The first electron miniband of a CdZnSe/ZnSe superlattice with three layers in 5 nm

At zero in-plane momentum, an electron's envelope u(z) has H = −(d/dz) p (d/dz) + V, with p = (38.1/m) meV nm² for a relative mass m. These model layers repeat without end:

layer | material | d (nm) | V (meV) | m
1 | ZnSe | 2 | 250 | 0.16
2 | Cd0.3Zn0.7Se | 2 | 0 | 0.14
3 | Cd0.15Zn0.85Se | 1 | 120 | 0.15

Enclose miniband 1 for all Bloch vectors, in meV.

All bounds are rounded outwards (lower ones down, upper ones up). Widths, gaps and percentages come from the printed bounds.

A free (Neumann) cut lets u jump, so it can only lower the levels. A hard (Dirichlet) one forces u = 0, and can only raise them. Neither leaves any dependence on the Bloch vector. Cutting all three interfaces leaves boxes with levels V + p(jπ/d)², from j = 0 if free and j = 1 if hard. Here p ≈ 238.1, 272.14, 254.0 and pπ²/d² ≈ 587.5, 671.5, 2507. Rounded outwards, the free levels start 0, 120 and the hard ones 672, 838.

Each level is certified by a count. A layer's solution with end values u and w gives ⟨H − E⟩ = a(u² + w²) − 2buw, where q = √(|E − V|/p), a = pq cot qd and b = pq/sin qd (hyperbolic if E < V). Adding these forms gives an exact Schur complement, a cyclic matrix in which neighbouring interfaces couple by −b (the last by +b if u is antiperiodic). So the levels below E number Σ ⌊qd/π⌋, over layers with E > V, plus that matrix's negative pivots (Wittrick–Williams).

By Floquet theory the bottom of miniband 1 is the first periodic level. At E = 99.3, with p and q unrounded in the later columns:

layer | E − V | q | qd | a | b
1 | −150.7 | 0.7955 | 1.591 | 205.838 | 80.521
2 | 99.3 | 0.6041 | 1.208 | 62.381 | 175.827
3 | −20.7 | 0.2855 | 0.285 | 260.863 | 250.583

From the interface before layer 1, the diagonal is 466.701, 268.219, 323.244 and the corner entry −250.583. These rounded entries have pivots 467, 254, 0.015, of the same signs as the exact ones, so the count is 0 + 0 = 0 and the bottom is above 99.3.

The top of miniband 1 is the first antiperiodic level. At E = 144.3:

layer | E − V | q | qd | a | b
1 | −105.7 | 0.6662 | 1.332 | 182.39 | 89.97
2 | 144.3 | 0.7282 | 1.456 | 22.78 | 199.47
3 | 24.3 | 0.3093 | 0.309 | 245.85 | 258.10

From the interface before layer 1, the diagonal is 428.24, 205.17, 268.63 and the corner entry 258.10. These rounded entries have pivots 428, 186, −0.18, of the same signs as the exact ones, so the count is 0 + 1 = 1 and the top is below 144.3.

Bisecting on the same count gives the levels for each choice of cut:

cut at | bottom ≥ | top ≤ | excess over the last row's width | time
every interface | 0 | 672 | 1395% | –
middle of layer 1 only | 98.2 | 146.1 | 6.6% | 48 ms on average
middle of layer 2 only | 95 | 288 | 329% | –
middle of layer 3 only | 77 | 193 | 158% | –
no cut | 99.30 | 144.25 | – | 34 ms

The free cut in layer 1 loses about 1.1 at the bottom. Adding γu² just after it and subtracting γu² just before it changes nothing in the uncut crystal, but makes the bound 99.03 at γ = 16, 99.30 at γ = 33 and 98.18 at γ = 65 meV nm. These γ are chosen from the uncut crystal's edge state, as about half, once and twice its p(du/dz)/u ≈ 32.5 there.

With no cut, the bottom is also at most 99.31 and the top at least 144.24, so the width lies in [44.93, 44.95]. Miniband 2 starts in [294.64, 294.65], so the gap above lies in [150.39, 150.41].